A donor in a parabolic well and a perpendicular magnetic field

The confinement has ω_z = 0.5, and B = 0.5 lies along z. In effective atomic units and without spin, H = ½(p + A)² + 0.125z² − 1/r, with A = (−0.25y, 0.25x, 0). Enclose E, the lowest level with L_z = m = −1 and even parity under z → −z, in the 3D continuum.

Bounds, including intermediate ones, are rounded outwards (lower ones down, upper ones up), and each ε up to which W ≥ 0 is proved is rounded down. Gaps and percentages come from the printed numbers.

In this sector H = H₀ − 1/r with H₀ = ½p² + 0.03125ρ² + 0.125z² − 0.25, where ρ² = x² + y². Its transverse frequency is 0.25. Its spectrum in the sector starts at E₀ = 2·0.25 + 0.5·0.5 − 0.25 = 0.5.

Dropping the harmonic terms leaves the Coulomb level n = 2, so E ≥ −1/8 − 0.25. By the diamagnetic inequality, 0.445(p + A)² − 1/r ≥ −0.5/0.89. The rest of H is at least 0.1104, so E ≥ −0.4514. The tangent 0.03125ρ² ≥ 0.1899 − 0.28875/ρ² turns |m| = 1 into 0.65 and n into 1.65, so dropping the well in z, E ≥ −0.2438. Giving 0.24p² to the attraction puts its level n = 2 at −0.125/0.48. Then H₀ − 0.24p² starts at 0.75·√0.52 − 0.25 ≥ 0.2908. Together, E ≥ 0.0303. From above, the trial function r e^(−λr) with nℓ = 2p has ⟨H⟩ = 0.5λ² − 0.5λ − 0.25 + 0.375/λ², and λ = 1.1 gives E ≤ 0.1150.

To prove E ≥ ε, show that H − ε has no negative eigenvalue. For a share t of the kinetic energy, write H − ε = [t(p² + λ²)/2 − 1/r] + W. The bracket is diagonal in the Sturmians, which are Coulomb functions with the common exponent λ and ⟨1/r⟩ = 1. Its entries are tλn − 1, with n = radial nodes + ℓ + 1, so only the first few are negative. If W ≥ 0, then W ≥ WP(PWP)⁻¹PW for any projector P (Aronszajn), and with P on a few Sturmians that leaves a finite matrix. For one function φ, with w = ⟨s, Wφ⟩ on each Sturmian s, the determinant changes sign, so that one negative eigenvalue is lifted, if ⟨φ, Wφ⟩ + Σw²/(tλn − 1) < 0. Sturmians left out of a table have w = 0.

Take t = 0.355, λ = 1.3 and ε = 0.0523. Then H₀ − 0.1775p² starts at 0.75·√0.645 − 0.25 ≥ 0.35233. That is at least ε + tλ²/2 = 0.352275, so W ≥ 0. For the single Sturmian φ with nℓ = 2p,
  Wφ = [1.677/r − 1.1473 + 0.03125ρ² + 0.125z²]φ.
The table has each operator's element between s and φ at λ = 1. By scaling, w is their sum with the weights −1.1473/1.3 ≈ −0.88254, 0.03125/1.3³ ≈ 0.014224 and 0.125/1.3³ ≈ 0.056896, plus 1.677 for s = φ.
s (nℓ) | overlap | ρ² | z² | w | tλn − 1 | w²/(tλn − 1)
2p | 2 | 12 | 3 | 0.2533 | −0.077 | −0.8333
3p | −1 | −18 | −9/2 | 0.3705 | 0.3845 | 0.3570
4p | 0 | 18√10/5 | 9√10/10 | 0.3239 | 0.846 | 0.1240
4f | 0 | −8√15/5 | 8√15/5 | 0.2644 | 0.846 | 0.08263
5p | 0 | −6√5/5 | −3√5/10 | −0.07633 | 1.3075 | 0.004456
5f | 0 | 2√30/5 | −2√30/5 | −0.09349 | 1.3075 | 0.006685
The last column and ⟨φ, Wφ⟩ = 0.2533 add up to −0.0052 < 0. That lifts the bracket's only negative entry, so E ≥ 0.0523.

Now P takes all Sturmians with n ≤ N. The upper bound is Rayleigh–Ritz's in the same shells, with its own λ, and both are checked in interval arithmetic.
N | functions | λ | t | lower | upper | gap/binding | seconds, given λ
2 | 1 | 1.3 | 0.355 | 0.0523 | 0.115 | 0.14 | 0.01
3 | 2 | 1.7 | 0.242 | 0.0532 | 0.084 | 0.069 | 0.01
4 | 4 | 1.4 | 0.3195 | 0.05557 | 0.0619 | 0.014 | 0.02
6 | 9 | 1.4 | 0.3193 | 0.055846 | 0.05644 | 0.0013 | 0.02
8 | 16 | 2 | 0.1854 | 0.055880 | 0.055957 | 1.7e-4 | 0.02
11 | 30 | 2.5 | 0.1264 | 0.0559239 | 0.05592666 | 6.2e-6 | 0.03
15 | 56 | 2.5 | 0.12 | 0.0559262709 | 0.0559262799 | 2.0e-8 | 0.02
The binding energy obeys 0.4440737201 ≤ E₀ − E ≤ 0.4440737291, and relative gaps use its lower end. The earlier lower bounds fall short of the best upper one by 97.0% (free atom), 114% (diamagnetic inequality), 67% (tangent), 5.8% (shared kinetic energy) and 0.82% (one-function projection).

Keeping only the lowest angular momenta, at N = 8 and the same λ, with t searched afresh:
max ℓ | its weight in ψ at N = 15 (uncertified) | lower | upper
1 | 0.9798 | 0.0545 | 0.077
3 | 0.0197 | 0.055872 | 0.05681
5 | 4.8e-4 | 0.055878 | 0.055984

At N = 8 and λ = 2, a small t leaves more Sturmians with tλn < 1, and a large t makes W ≥ 0 fail sooner:
t | 1/(tλ) | W ≥ 0 is proved up to ε = | lower
0.02 | 25.0 | 0.4524 | none found
0.05 | 10.0 | 0.3810 | none found
0.1 | 5.00 | 0.2615 | 0.05531
0.1854 | 2.70 | 0.0561 | 0.055880
0.37 | 1.35 | −0.3948 | −0.395

The best Ritz function's moments (uncertified), with the first trial's in brackets, are ⟨1/r⟩ ≈ 0.496 (0.550), ⟨ρ²⟩ ≈ 5.45 (4.96) and ⟨z²⟩ ≈ 0.854 (1.24).

Other levels, bounded the same way:
sector | level | lower | upper | level − E ≥ | ≤
m = 0, even in z | 1 | −0.36491 | −0.36486 | −0.42084 | −0.42078
m = 0, odd in z | 1 | 0.49702 | 0.49704 | 0.44109 | 0.44112
m = −1, odd in z | 1 | 0.63792 | 0.63794 | 0.58199 | 0.58202

The sector's lowest level of H + gρ² is concave in g, and its slope is the mean ⟨ρ²⟩. So the chords between lower bounds at ±g and E ≤ 0.0559262799 enclose that mean.
g | lower at g | lower at −g | mean ≥ | ≤
0.009 | 0.1026156814 | 0.0039721759 | 5.18 | 5.78
0.0009 | 0.0608012363 | 0.0509996425 | 5.416 | 5.475
0.00009 | 0.0564160618 | 0.0554359634 | 5.4420 | 5.4480
The magnetic moment is −dE/dB = 0.5 − 0.125⟨ρ²⟩, so it lies between −0.18100 and −0.18025.